¹²⁹Sn in the d5/2–g7/2–s1/2–d3/2–h11/2 shell model with pairing and quadrupole forces, spin 1/2

¹²⁹Sn is modelled as 29 neutrons outside an inert ¹⁰⁰Sn core, in the finite basis of the orbits 1d5/2, 0g7/2, 2s1/2, 1d3/2 and 0h11/2 at ε = 0, 0.2, 2.4, 2.6 and 3 MeV. They interact only through pairing of time-reversed states, with G = 0.2 MeV (so that a J = 0 pair in one orbit gains (j + ½)G), and the force −0.04 MeV·(r₁r₂/b²)² P₂(cos θ₁₂) between distinct nucleons, for oscillator orbitals of length b. Bound E, the lowest of the 20 levels with spin I = 1/2 and either parity.

Bounds are rounded outwards (lower ones down, upper ones up). Gaps come from the printed numbers, and each set of other percentages is rounded to sum to 100%, counting any unlisted rest.

Some diagonal elements of the interaction V, in MeV:
s1/2–s1/2, J = 0: −0.20
s1/2–d3/2, J = 1, 2: 0.22, 0.04
s1/2–h11/2, J = 5, 6: 0, 0
d3/2–d3/2, J = 0, 2: −0.64, 0.15
d3/2–h11/2, J = 4…7: −0.18, 0.10, 0.17, −0.11
h11/2–h11/2, J = 0, 2, 4, 6, 8, 10: −1.61, −0.31, −0.11, 0.11, 0.21, 0.02
Between J = 0 pairs in d5/2, g7/2, s1/2, d3/2, h11/2, V ≈ [−0.88, −0.72, −0.73, −0.57, −0.85; −0.72, −1.09, −0.40, −0.83, −0.98; −0.73, −0.40, −0.20, −0.60, −0.49; −0.57, −0.83, −0.60, −0.64, −0.69; −0.85, −0.98, −0.49, −0.69, −1.61].

Average over all determinants of (d5/2)⁶ (g7/2)⁸ (s1/2)² (d3/2)⁴ (h11/2)⁹. Pair counts times means of the unrounded V are 15·0.01531 for d5/2–d5/2, 48·0.00343 for d5/2–g7/2, 12·0.11200 for d5/2–s1/2, 24·0.01729 for d5/2–d3/2, 28·0.01259 for g7/2–g7/2, 32·0.04629 for g7/2–d3/2, 1·(−0.20000) for s1/2–s1/2, 8·0.11200 for s1/2–d3/2, 6·0.01400 for d3/2–d3/2 and 36·0.01942 for h11/2–h11/2, with a mean of 0 for the other 196 pairs. With Σε = 43.8, this centroid, taken without regard to spin, is 49.27.

H is the sum over 406 pairs of V + (ε₁ + ε₂)/28, whose lowest eigenvalues are at least −3.677 (J = 0⁺), −0.542 (J = 2⁺), −0.410 (J = 0⁺), −0.372 (J = 4⁺), −0.348 (J = 1⁺), −0.322 (J = 0⁺), −0.306 (J = 2⁺) and −0.190 (J = 2⁻). So E ≥ 406·(−3.677) ≥ −1492.87. By Sasaki's bound one pair state holds at most (29 − 1)/2 = 14 pairs, so filling the multiplets gives E ≥ 14·(−3.677) + 70·(−0.542) + 14·(−0.410) + 126·(−0.372) + 42·(−0.348) + 14·(−0.322) + 70·(−0.306) + 56·(−0.190) ≥ −193.22.

Minimizing ⟨H⟩ over two-body density matrices that obey necessary conditions gives a lower bound. Coupled to good angular momentum, the matrix has 160 entries, with ⟨I²⟩ = 3/4. D, Q and G require ⟨O†O⟩ ≥ 0 for O = aa, a†a† and a†a, and T1 and T2 require ⟨O†O + OO†⟩ ≥ 0 for a†a†a† and a†a†a, in blocks labelled by the rank and parity of O. Where a row's optimum clearly violates a block not yet imposed, one is named.
conditions | blocks, largest size | E ≥ | gap | violated eigenvalue | time
D | 17, 9 | −924.56 | 36788% | G(1⁺): −50 | 70 ms
DQ | 34, 9 | 41.80 | 183% | G(1⁺): −0.23 | 0.1 s
DG | 37, 14 | 41.58 | 191% | Q(2⁺): −0.30 | 0.2 s
DQG | 54, 14 | 45.03 | 61% | T2(7/2⁻): −0.015 | 0.2 s
+T1 | 81, 37 | 45.03 | 61% | T2(7/2⁻): −0.015 | 1 s
+T2 | 112, 118 | 45.14 | 56% | – | 20 s
From above, diagonalization in the better parity sector (245 states, 0.4 s) gives 46.63. So 45.14 ≤ E ≤ 46.63 MeV, with the lower bound from the +T2 row, whose own certificate isn't printed. Gaps to that upper bound are shares of 2.64 MeV, the trial state's gain below the centroid.

In the trial state, the DQG certificate's squares make up its gap of 1.60 MeV (G 89%, Q 11%). Of its 20 G blocks, these matter most. Listed, from unrounded values, are the lowest eigenvalue at the DQ optimum, the MeV lost if the block is dropped, its squares' value in the trial state, and the main transitions in its leading square.
block | eigenvalue | loss | value | transitions
(1⁺) | −0.23 | 0.039 | 0.50 | 45% d5/2→d5/2, 36% g7/2→g7/2, 9% d5/2→g7/2
(3⁺) | −0.21 | 0.020 | 0.08 | 23% g7/2→g7/2, 16% d5/2→g7/2, 14% g7/2→d5/2
(4⁻) | −0.08 | 0.014 | 0.03 | 37% d3/2→h11/2, 25% h11/2→d3/2, 19% h11/2→d5/2
(5⁻) | −0.08 | 0.011 | 0.50 | 24% s1/2→h11/2, 18% h11/2→d5/2, 16% h11/2→s1/2

The orbits' occupations (uncertified), and the number of pairs in the fullest J = 0 state:
optimum | d5/2 | g7/2 | s1/2 | d3/2 | h11/2 | pairs
DQ | 5.80 | 7.77 | 1.53 | 3.17 | 10.73 | 3.21
DQG | 5.90 | 7.88 | 1.61 | 3.23 | 10.39 | 2.09
+T1 | 5.90 | 7.88 | 1.61 | 3.23 | 10.39 | 2.09
+T2 | 5.90 | 7.88 | 1.62 | 3.24 | 10.36 | 2.09
diagonalization | 5.95 | 7.92 | 1.02 | 3.55 | 10.56 | 1.76

With ⟨H⟩ ≤ 46.63 added, the last rung proves that the lowest state has, on average, 5.20 to 6.00 nucleons in d5/2, 7.11 to 8.00 in g7/2, 0.39 to 2.00 in s1/2, 1.56 to 4.00 in d3/2 and 9.02 to 11.87 in h11/2.